Making a bootstrap see the offset charge of a loop of three Josephson junctions

Superconducting islands 1 and 2 and the ground, 0, are joined by the junctions 1–0, 1–2 and 2–0. A junction of the default area, 1, has capacitance C and Josephson energy 0.25, in units of e²/2C. A further capacitance C joins each of 1–0 and 2–0. H = 4(n − g)ᵀc⁻¹(n − g) + V, where c is the capacitance matrix in units of C, nⱼ = −i ∂/∂φⱼ counts Cooper pairs, with no cut-off, the offset charges are g = (0.4, 0.25), and
  V = −0.25 cos φ₁ − 0.25 cos φ₂ − 0.25 cos(φ₁ − φ₂).
Bound the ground energy E₀.

Bounds, including those on the charging energy, ε and the shift, are rounded outwards (lower ones down, upper ones up). Gaps and percentages come from the printed numbers.

Here c = [3, −1; −1, 3], so the charging energy at g = 0 is 1.5n₁² + n₁n₂ + 1.5n₂². With the offsets it is 1.5n₁² + n₁n₂ + 1.5n₂² − 1.45n₁ − 1.15n₂ + 0.43375. With uⱼ = exp(iφⱼ), n − g has the same commutators as n, so squares alone can't prove more than the ground energy at g = 0. But charges are integers, which makes each of these products P nonnegative:
  n₁(n₁ − 1), n₂(n₂ − 1), (n₁ + n₂)(n₁ + n₂ − 1), (n₁ − n₂)(n₁ − n₂ − 1)

Subtracting
  0.7n₁(n₁ − 1) + 0.4n₂(n₂ − 1) + 0.3(n₁ + n₂)(n₁ + n₂ − 1)
leaves the charging energy 0.5n₁² + 0.4n₁n₂ + 0.8n₂² − 0.45n₁ − 0.45n₂ + 0.43375, which is at least 0.3071 for all real n. Its offset can only raise the energy, so E₀ ≥ 0.3071 + min ε, where ε is the local energy of any exp F under 0.5n₁² + 0.4n₁n₂ + 0.8n₂² + V. Take
  F = 0.38 cos φ₁ + 0.25 cos φ₂ + 0.21 cos(φ₁ − φ₂)
  ∂₁F = −0.38 sin φ₁ − 0.21 sin(φ₁ − φ₂)
  ∂₂F = −0.25 sin φ₂ + 0.21 sin(φ₁ − φ₂)
  ε = −0.080945 − 0.0915 cos φ₁ − 0.07394 cos φ₂ + 0.0361 cos 2φ₁ + 0.019 cos(φ₁ + φ₂) − 0.08 cos(φ₁ − φ₂) + 0.025 cos 2φ₂ + 0.02394 cos(2φ₁ − φ₂) + 0.0315 cos(φ₁ − 2φ₂) + 0.019845 cos(2φ₁ − 2φ₂)
A sum of squares proves ε ≥ −0.25, so E₀ ≥ 0.0571. On the charge states (0, 0), (0, 1), (1, −1), (1, 0), (1, 1),
  H = [0.43375, −0.125, −0.125, −0.125, 0; −0.125, 0.78375, 0, −0.125, −0.125; −0.125, 0, 2.13375, −0.125, 0; −0.125, −0.125, −0.125, 0.48375, −0.125; 0, −0.125, 0, −0.125, 1.83375],
and the vector (1, 0.47, 0.13, 0.9, 0.11) gives E₀ ≤ 0.248.

Level L imposes ⟨O†O⟩ ≥ 0 on products of up to L of V's exponentials, or up to L − 1 and one charge, and ⟨O†PO⟩ ≥ 0 on products of up to L − 1. The duals are checked exactly. The gap is the distance to the best upper bound, relative to the shift E₀(g) − E₀(0) ≈ 0.293.

L | free moments | lower bound without P | with P | gap | seconds
1 | 20 | −0.13 | 0.07 | 0.54 | 0.03
2 | 98 | −0.0661 | 0.2241 | 0.014 | 0.5
3 | 248 | −0.065179 | 0.228261 | 2.0×10⁻⁴ | 9

A trial state with all |nⱼ| ≤ 15 gives E₀ ≤ 0.228321. At g = 0, the last bound without P and a similar trial state put E₀(0) in [−0.065179, −0.065172], so the shift lies in [0.293433, 0.293500]. At level 2 the heaviest term with P is about 0.73 O†PO, with P = n₁(n₁ − 1) and O ≈ 1 + 0.1u₂ − 0.1u₁⁻¹u₂, rounded to tenths and without any smaller terms.

kept at level 2 (selected cases) | lower bound | part of the full gain
no P | −0.0661 | 0%
only ⟨P⟩ ≥ 0 | 0.1420 | 71.7%
only single islands' P | 0.1918 | 88.9%
only P = n₁(n₁ − 1) | 0.1104 | 60.8%
only P = n₂(n₂ − 1) | 0.0074 | 25.3%
only P = (n₁ + n₂)(n₁ + n₂ − 1) | 0.0398 | 36.5%
everything | 0.2241 | 100%

The last optimum without P has ⟨n⟩ = g, and its least ⟨P⟩ is ⟨n₁(n₁ − 1)⟩ = −0.21, which no integer charge allows.

As the first offset varies, with the products P shifted to follow it:

g₁ | E₀, from level 2 and a trial state
0 | [0.0158, 0.0176]
0.2 | [0.1048, 0.1079]
0.6 | [0.1313, 0.1342]
0.8 | [0.0256, 0.0276]